Cutting planes from counting electrons and coupling spins: 8 electrons in 7 orbitals of NiCN⁺

NiCN⁺. It lies along z. Bond lengths in Å: Ni–C 1.84; C–N 1.17. We keep 8 electrons in 7 localized RHF/def2-SVP orbitals, and freeze the other 32. Filled in the mean field: 1 = dx²−y²(Ni), 2 = σ(Ni–C), 3 = sp(N), 4 = πy(C–N). Empty: 5 = sd(Ni), 6 = σ*(Ni–C), 7 = πy*(C–N).

H = Σ h_pq E_pq + ½ Σ (pq|rs)(E_pq E_rs − δ_qr E_ps), where E_pq = a_p†a_q + b_p†b_q, and a and b annihilate up and down electrons. Our bounds are for this finite model, defined by these rounded integrals, with h_pq = h_qp, (pq|rs) = (qp|rs) = (rs|pq) and all others zero. Repulsion integrals under 4 were replaced by their mean field. All energies are in millihartree.
h11 = −3547, h22 = −3533, h33 = −3250, h44 = −3212, h55 = −2890, h66 = −2825, h77 = −2977, h23 = 20, h25 = 237, h26 = 90, h35 = 43, h36 = 16, h47 = 42, h56 = 637
(11|11) = 1014, (11|22) = 412, (11|33) = 157, (11|44) = 216, (11|55) = 638, (11|66) = 590, (11|77) = 227, (22|22) = 607, (22|33) = 244, (22|44) = 377, (22|55) = 353, (22|66) = 407, (22|77) = 409, (33|33) = 770, (33|44) = 466, (33|55) = 152, (33|66) = 174, (33|77) = 513, (44|44) = 512, (44|55) = 204, (44|66) = 246, (44|77) = 521, (55|55) = 501, (55|66) = 459, (55|77) = 212, (66|66) = 468, (66|77) = 262, (77|77) = 559
(12|12) = 4, (15|15) = 27, (16|16) = 21, (24|24) = 24, (25|25) = 22, (26|26) = 87, (27|27) = 39, (34|34) = 36, (36|36) = 4, (37|37) = 60, (46|46) = 5, (47|47) = 154, (56|56) = 116, (67|67) = 10
(11|23) = 13, (11|25) = −97, (11|26) = 119, (11|35) = −16, (11|36) = 24, (11|47) = 49, (11|56) = −252, (22|23) = 6, (22|25) = −38, (22|26) = −94, (22|35) = −6, (22|36) = 4, (22|47) = 112, (22|56) = −71, (33|23) = −10, (33|26) = −40, (33|36) = −40, (33|47) = −174, (33|56) = −8, (44|23) = −7, (44|25) = −5, (44|26) = −78, (44|36) = −16, (44|47) = −32, (44|56) = −15, (55|23) = 10, (55|25) = −62, (55|26) = 76, (55|35) = −10, (55|36) = 17, (55|47) = 42, (55|56) = −160, (66|23) = 9, (66|25) = −63, (66|26) = 36, (66|35) = −10, (66|36) = 14, (66|47) = 60, (66|56) = −143, (77|23) = −8, (77|25) = −8, (77|26) = −90, (77|36) = −19, (77|47) = −38, (77|56) = −18
(12|15) = −5, (12|16) = 8, (15|16) = −18, (23|47) = 4, (23|56) = −5, (24|27) = 29, (24|46) = −9, (24|67) = −13, (25|26) = −15, (25|47) = −6, (25|56) = 47, (26|36) = 7, (26|47) = −33, (26|56) = −50, (27|37) = −12, (27|46) = −12, (27|67) = −17, (34|37) = −44, (35|56) = 7, (36|47) = 13, (36|56) = −8, (46|67) = 6, (47|56) = −7

How far can a lower bound on the energy E of the lowest singlet be raised by linear inequalities that can be derived by hand, with no new matrix conditions? The variational 2-RDM (two-electron reduced density matrix) lower bound, or bootstrap, is a semidefinite program. Its unknowns are the one- and two-body moments (expectation values), and it minimizes ⟨H⟩ under conditions that the true state meets. The moments that it finds, the minimizer, need not be those of any state. They can be taken real, and averaged over spin rotations and the changes of orbitals' signs that leave H unchanged. We start with the sum rules ⟨N⟩ = 8, ⟨E_pq N⟩ = 8⟨E_pq⟩ and ⟨S²⟩ = 0, and with ⟨O†O⟩ ≥ 0 for every O that removes two electrons (the P condition), adds two (Q) or moves one (G). At each step we try several further conditions, and keep the cheapest that gains at least half as much as the best.

For orbital 1, say, n1 = E11, m1 = 2 − n1, S1 is its spin, and z1, s1 and d1 project on zero, single and double occupation. A configuration lists the number of electrons in each orbital. The upper bound comes from a trial state, here the lowest singlet eigenvector, at −16878.211. Its main configurations, with their weights rounded down, are 2222000 85.1%, 0222200 4.9%, 0222110 4.2%, 2220002 2.7%, 0222020 0.87%, 2022020 0.50%. Numbers are computed in floating point unless they are called proved. Proved bounds are rounded outwards. Unproved energies and gains can be off by 1 in their last digit, as we round them so that they add up. Working uses the printed numbers, an expectation value given without working uses the unrounded moments, and a 0 may be a small number rounded.

Step 1. P, Q and G give −16900.338, which leaves a gap of 22.127. We show a few of the moments, rounded, in units of 10⁻³. We mostly pick ones that differ a lot from the trial state's, or that a test below depends on.
moment | meaning | trial state | minimizer
d7 | πy*(C–N) doubly occupied | 34 | 44
m4 | holes in πy(C–N) | 66 | 215
n5 | electrons in sd(Ni) | 152 | 404
m3n7 | holes in sp(N) times electrons in πy*(C–N) | 9 | 49
m4n7 | holes in πy(C–N) times electrons in πy*(C–N) | 129 | 182
S3·S7 | spin correlation of sp(N) and πy*(C–N) | 0 | 5
E65 | an electron from sd(Ni) to σ*(Ni–C) | −99 | −186
Against the trial state, the minimizer changes the terms of H that move no electrons by +34.68. Among the others, it saves most on moving an electron from sd(Ni) to σ*(Ni–C) (−21.64).
With K = n5 + n6 + n7 electrons excited, ⟨K(K − 1)⟩/⟨K⟩ would be 1 for double excitations alone. It is 1.13 in the trial state and 1.50 in the minimizer, whose excitations come in larger bunches.

To find the numbered tests, we scan thousands of simple inequalities at the minimizer, and pick a few that it breaks, favouring short ones with a large estimated gain. For contrast, we sometimes add one that it meets.

(1) An odd number of electrons in sp(N) and πy*(C–N) leaves a net spin. With Y = m3 + 2 m4 − n7 − 1 and T = S3 − S7, Y + 2Tz is odd, so its square is at least 1, and averaging over rotations gives 3Y² + 4T² ≥ 3.
⟨Y²⟩ = ⟨1 − m3 + 3 n7 + 2 z3 + 8 z4 + 2 d7 + 4 m3m4 − 2 m3n7 − 4 m4n7⟩ = 1000 − 39 + 3(92) + 2(6) + 8(30) + 2(44) + 4(9) − 2(49) − 4(182) = 787
⟨T²⟩ = ⟨¾ s3 + ¾ s7 − 2 S3·S7⟩ = ¾(28) + ¾(4) − 2(5) = 14
⟨3Y² + 4T² − 3⟩ = 3(787) + 4(14) − 3000 = −583, which is impossible. The trial state gives 17.1.

(2) The spin of sp(N) can couple to πy*(C–N) only while that holds one electron, and S3·S7 is −¾ in a singlet and ¼ in a triplet. So S3·S7 ≤ ¼ s7.
⟨¼ s7 − S3·S7⟩ = ¼(4) − 5 = −4, which is impossible. The trial state gives 1. Mixing in 4/5 ≈ 80% of the trial state would repair it, so alone it can close at most that much of the gap.

(3) W = S5·S7 − 3 S3·S7 vanishes unless πy*(C–N) has an unpaired electron. If only orbital 5 has one too, W ≥ −¾, and if only 3 has, W ≥ −¾. If both have, W is −½ in the quartet and ½ ± ½√13 in the doublets. So, rounding down, W ≥ −(11/8) s7.
⟨(11/8) s7 + S5·S7 − 3 S3·S7⟩ = (11/8)(4) + (−10) − 3(5) = −19.5, which is impossible. The trial state gives 5.6. So alone it can close at most 19.5/25.1 ≈ 78% of the gap.

A triangle inequality says that the probabilities of an occupation pattern on three spin orbitals and of its opposite have a nonnegative sum.
A condition's cost is its number of Lagrange multipliers: one for an equation or inequality, and r(r + 1)/2 for each spin block with r rows, which makes 3724 for P, Q and G. Its gain is the rise in the bound when we add it and solve again.
condition | cost | gain
(1) alone | 1 | 4.230
(2) alone | 1 | 0.291
(3) alone | 1 | 0.432
(2) for every choice of orbitals | 42 | 0.520
(1) for every choice of orbitals | 105 | 4.734
(3) for every choice of orbitals | 210 | 0.542
all triangle inequalities | 728 | 6.202
We keep (1) alone, and the gap falls to 17.897.

Step 2. The unit is now 10⁻⁴.
moment | meaning | trial state | minimizer
d7 | πy*(C–N) doubly occupied | 337 | 422
n5 | electrons in sd(Ni) | 1521 | 3402
m4n7 | holes in πy(C–N) times electrons in πy*(C–N) | 1286 | 1705
S1·S4 | spin correlation of dx²−y²(Ni) and πy(C–N) | 0 | −378
E65 | an electron from sd(Ni) to σ*(Ni–C) | −991 | −1580
⟨K(K − 1)⟩/⟨K⟩ is 1.69, against 1.13 in the trial state.

(4) W = S5·S7 − 2 S2·S7 vanishes unless πy*(C–N) has an unpaired electron. If only orbital 5 has one too, W ≥ −¾, and if only 2 has, W ≥ −½. If both have, W is −¼ in the quartet and ¼ ± ½√7 in the doublets. So, rounding down, W ≥ −(9/8) s7.
⟨(9/8) s7 + S5·S7 − 2 S2·S7⟩ = (9/8)(28) + (−54) − 2(24) = −70.5, which is impossible. The trial state gives 34. So alone it can close at most 70.5/104.5 ≈ 67% of the gap.

(5) X = m3 + m4 − n7, or 4 less the electrons in sp(N), πy(C–N) and πy*(C–N), takes integer values, so X² ≥ X.
⟨X⟩ = ⟨m3 + m4 − n7⟩ = 366 + 1510 − 871 = 1005
⟨X²⟩ = ⟨m3 + m4 + n7 + 2 z3 + 2 z4 + 2 d7 + 2 m3m4 − 2 m3n7 − 2 m4n7⟩ = 366 + 1510 + 871 + 2(41) + 2(424) + 2(422) + 2(253) − 2(499) − 2(1705) = 619
⟨½X(X − 1)⟩ = ½(619) − ½(1005) = −193, which is impossible. The trial state gives 15.

(6) Let F be the part of H on sd(Ni) and πy*(C–N), with the mean field of electrons outside (2 in orbital 1, 2 in orbital 2, 2 in orbital 3, 2 in orbital 4), which makes h55 = −245, h77 = 110 and h57 = 0.
Diagonalizing it for each number of electrons and spin that can occur there, and rounding down to eighths, shows that F is at least: (0, 0) 0, (1, ½) −245, (2, 0) 11, (2, 1) 77, (3, ½) 545, (4, 0) 1638.
With X = n5 + n7 and T = S5 + S7, it follows that F ≥ L = −2.5 − 384 X + 195 X² − 74 T². This is a subsystem constraint.
As plain numbers, the minimizer has ⟨F⟩ = 38.56, ⟨X⟩ = 0.4273, ⟨X²⟩ = 1.0374 and ⟨T²⟩ = 0.0751, so ⟨F − L⟩ = 38.56 + 2.5 + 384(0.4273) − 195(1.0374) + 74(0.0751) ≈ 8.41, so it holds. The trial state gives 27.75.

(7) An odd number of electrons in sp(N), πy(C–N) and πy*(C–N) leaves a net spin. With Y = m3 + m4 − n7 − 1 and T = S3 − S4 − S7, Y + 2Tz is odd, so 3Y² + 4T² ≥ 3.
⟨Y²⟩ = ⟨1 − m3 − m4 + 3 n7 + 2 z3 + 2 z4 + 2 d7 + 2 m3m4 − 2 m3n7 − 2 m4n7⟩ = 10000 − 366 − 1510 + 3(871) + 2(41) + 2(424) + 2(422) + 2(253) − 2(499) − 2(1705) = 8609
⟨T²⟩ = ⟨¾ s3 + ¾ s4 + ¾ s7 − 2 S3·S4 − 2 S3·S7 + 2 S4·S7⟩ = ¾(284) + ¾(662) + ¾(28) − 2(42) − 2(27) + 2(−18) = 556.5
⟨3Y² + 4T² − 3⟩ = 3(8609) + 4(556.5) − 30000 = −1947, which is impossible. The trial state gives 256.

condition | cost | gain
(4) alone | 1 | 0.123
(5) alone | 1 | 2.253
(7) alone | 1 | 1.158
(5) for every choice of orbitals | 35 | 2.759
(7) for every choice of orbitals | 105 | 2.473
(4) for every choice of orbitals | 210 | 0.143
(3) for every choice of orbitals | 210 | 0.144
all triangle inequalities | 728 | 3.035
We keep (5) alone, and the gap falls to 15.644.

Step 3. The unit is now 10⁻³.
moment | meaning | trial state | minimizer
n5 | electrons in sd(Ni) | 152 | 311
m2n7 | holes in σ(Ni–C) times electrons in πy*(C–N) | 7 | 81
m4n5 | holes in πy(C–N) times electrons in sd(Ni) | 10 | 156
S2·S7 | spin correlation of σ(Ni–C) and πy*(C–N) | 1 | 5
E65 | an electron from sd(Ni) to σ*(Ni–C) | −99 | −153
⟨K(K − 1)⟩/⟨K⟩ is 1.64, against 1.13 in the trial state.

(8) X = m2 + m4 − n7, or 4 less the electrons in σ(Ni–C), πy(C–N) and πy*(C–N), takes integer values, so X² ≥ X.
⟨X⟩ = ⟨m2 + m4 − n7⟩ = 69 + 124 − 82 = 111
⟨X²⟩ = ⟨m2 + m4 + n7 + 2 z2 + 2 z4 + 2 d7 + 2 m2m4 − 2 m2n7 − 2 m4n7⟩ = 69 + 124 + 82 + 2(25) + 2(32) + 2(39) + 2(31) − 2(81) − 2(147) = 73
⟨½X(X − 1)⟩ = ½(73) − ½(111) = −19, which is impossible. The trial state gives 11.9. So alone it can close at most 19/30.9 ≈ 61% of the gap.

(9) The spin of σ(Ni–C) can couple to πy*(C–N) only while that holds one electron. So S2·S7 ≤ ¼ s7.
⟨¼ s7 − S2·S7⟩ = ¼(4) − 5 = −4, which is impossible. The trial state gives 0.5.

(10) An odd number of electrons in σ(Ni–C), sp(N), πy(C–N) and πy*(C–N) leaves a net spin. With Y = m2 + m3 + m4 − n7 − 1 and T = S2 + S3 − S4 − S7, Y + 2Tz is odd, so 3Y² + 4T² ≥ 3.
⟨Y²⟩ = ⟨1 − m2 − m3 − m4 + 3 n7 + 2 z2 + 2 z3 + 2 z4 + 2 d7 + 2 m2m3 + 2 m2m4 − 2 m2n7 + 2 m3m4 − 2 m3n7 − 2 m4n7⟩ = 1000 − 69 − 30 − 124 + 3(82) + 2(25) + 2(4) + 2(32) + 2(39) + 2(13) + 2(31) − 2(81) + 2(24) − 2(34) − 2(147) = 835
⟨T²⟩ = ⟨¾ s2 + ¾ s3 + ¾ s4 + ¾ s7 + 2 S2·S3 − 2 S2·S4 − 2 S2·S7 − 2 S3·S4 − 2 S3·S7 + 2 S4·S7⟩ = ¾(20) + ¾(22) + ¾(60) + ¾(4) + 2(0) − 2(−3) − 2(5) − 2(2) − 2(2) + 2(−5) = 57.5
⟨3Y² + 4T² − 3⟩ = 3(835) + 4(57.5) − 3000 = −265, which is impossible. The trial state gives 25.6.

condition | cost | gain
(8) alone | 1 | 0.506
(9) alone | 1 | 0.204
(10) alone | 1 | 1.777
(8) for every choice of orbitals | 35 | 0.506
(9) for every choice of orbitals | 42 | 0.351
(7) for every choice of orbitals | 105 | 1.708
all triangle inequalities | 728 | 2.154
We keep (10) alone, and the gap falls to 13.867.

Step 4.
moment | meaning | trial state | minimizer
n5 | electrons in sd(Ni) | 152 | 283
m2n7 | holes in σ(Ni–C) times electrons in πy*(C–N) | 7 | 68
m4n5 | holes in πy(C–N) times electrons in sd(Ni) | 10 | 138
m4n7 | holes in πy(C–N) times electrons in πy*(C–N) | 129 | 146
E65 | an electron from sd(Ni) to σ*(Ni–C) | −99 | −137
Against the trial state, the minimizer changes the terms of H that move no electrons by +33.74. Among the others, it saves most on moving an electron from sd(Ni) to σ*(Ni–C) (−10.31), then a pair from σ(Ni–C) to σ*(Ni–C) (−6.65), then an electron from σ(Ni–C) to σ*(Ni–C) (−6.50).
⟨K(K − 1)⟩/⟨K⟩ is 1.68, against 1.13 in the trial state.

(11) An odd number of electrons in σ(Ni–C), πy(C–N) and πy*(C–N) leaves a net spin. With Y = m2 + m4 − n7 − 1 and T = S2 + S4 + S7, Y + 2Tz is odd, so 3Y² + 4T² ≥ 3.
⟨Y²⟩ = ⟨1 − m2 − m4 + 3 n7 + 2 z2 + 2 z4 + 2 d7 + 2 m2m4 − 2 m2n7 − 2 m4n7⟩ = 1000 − 63 − 119 + 3(84) + 2(22) + 2(30) + 2(40) + 2(29) − 2(68) − 2(146) = 884
⟨T²⟩ = ⟨¾ s2 + ¾ s4 + ¾ s7 + 2 S2·S4 + 2 S2·S7 + 2 S4·S7⟩ = ¾(19) + ¾(58) + ¾(4) + 2(−12) + 2(1) + 2(−3) ≈ 33
⟨3Y² + 4T² − 3⟩ = 3(884) + 4(33) − 3000 = −216, which is impossible. The trial state gives 48. So alone it can close at most 216/264 ≈ 82% of the gap.

condition | cost | gain
(11) alone | 1 | 0.793
(11) for every choice of orbitals | 35 | 0.937
(7) for every choice of orbitals | 105 | 0.696
all triangle inequalities | 728 | 1.025
We keep (11) alone, and the gap falls to 13.074.

Step 5.
moment | meaning | trial state | minimizer
n5 | electrons in sd(Ni) | 152 | 284
m2n5 | holes in σ(Ni–C) times electrons in sd(Ni) | 6 | 65
m2n6 | holes in σ(Ni–C) times electrons in σ*(Ni–C) | 30 | 93
S1·S4 | spin correlation of dx²−y²(Ni) and πy(C–N) | 0 | −36
E65 | an electron from sd(Ni) to σ*(Ni–C) | −99 | −141
⟨K(K − 1)⟩/⟨K⟩ is 1.62, against 1.13 in the trial state.

(12) An odd number of electrons in σ(Ni–C), sd(Ni) and σ*(Ni–C) leaves a net spin. With Y = m2 − n5 − n6 + 1 and T = S2 + S5 + S6, Y + 2Tz is odd, so 3Y² + 4T² ≥ 3.
⟨Y²⟩ = ⟨1 + 3 m2 − n5 − n6 + 2 z2 + 2 d5 + 2 d6 − 2 m2n5 − 2 m2n6 + 2 n5n6⟩ = 1000 + 3(62) − 284 − 122 + 2(21) + 2(94) + 2(25) − 2(65) − 2(93) + 2(84) = 912
⟨T²⟩ = ⟨¾ s2 + ¾ s5 + ¾ s6 + 2 S2·S5 + 2 S2·S6 + 2 S5·S6⟩ = ¾(20) + ¾(95) + ¾(71) + 2(−6) + 2(−7) + 2(−37) = 39.5
⟨3Y² + 4T² − 3⟩ = 3(912) + 4(39.5) − 3000 = −106, which is impossible. The trial state gives 26.8. So alone it can close at most 106/132.8 ≈ 80% of the gap.

(13) An orbital that is empty or doubly occupied acts as a spin ½ (Anderson's pseudospin), which adding a pair flips. W = ¼[(n3 − 1)(n4 − 1) + (E34² + E43²)] is a product of the pseudospins of sp(N) and πy(C–N). It is ¼ or −¾ if neither is singly occupied, and otherwise 0. So W ≤ ¼(1 − s4).
⟨¼(1 − s4) − W⟩ = ⟨¼ m3 + ½ z4 − ¼ m3m4 − ½ E43²⟩ = ¼(23) + ½(30) − ¼(17) − ½(22) = 5.5, so it holds. The trial state gives 9.1.

condition | cost | gain
(12) alone | 1 | 0.144
(12) for every choice of orbitals | 35 | 0.144
(13) for every choice of orbitals | 42 | 0.000
(7) for every choice of orbitals | 105 | 0.121
all triangle inequalities | 728 | 0.232
We keep (12) alone, and the gap falls to 12.930.

Erdahl's T1 condition is ⟨O†O + OO†⟩ ≥ 0 for any sum O of products of three annihilators. The three-body terms cancel. T2 is like T1, but for products of a creator followed by two annihilators. T2′ extends T2 by letting each of its two squares add its own single annihilators, on any of the same orbitals, to O.
These five additions cost 5, and close 42% of the gap. Leaving out each addition in turn would lose 0.000, 2.027, 1.702, 0.918 and 0.144. So (1) could now be dropped. For comparison, P, Q and G would leave 7.126 with all of T1 at a cost of 6958, or 0.949 with all of T2′ at a cost of 74781. On top of all of T2′, our inequalities would still gain 0.060, so it doesn't imply them all.

For the conditions that we kept, the Lagrange multipliers write H as a constant plus terms with nonnegative expectation values (a sum-of-squares certificate, too long to print). Rounding them and the trial state, checking in exact arithmetic and rounding the result outwards proves −16891.142 ≤ E ≤ −16878.211.
Evaluating the certificate in the trial state shows where the remaining gap is, rounded so as to add up: 1.043 in P, 3.007 in Q, 7.884 in G, 0.329 in (5), 0.290 in (10), 0.315 in (11) and 0.062 in (12). The other condition has under 0.001.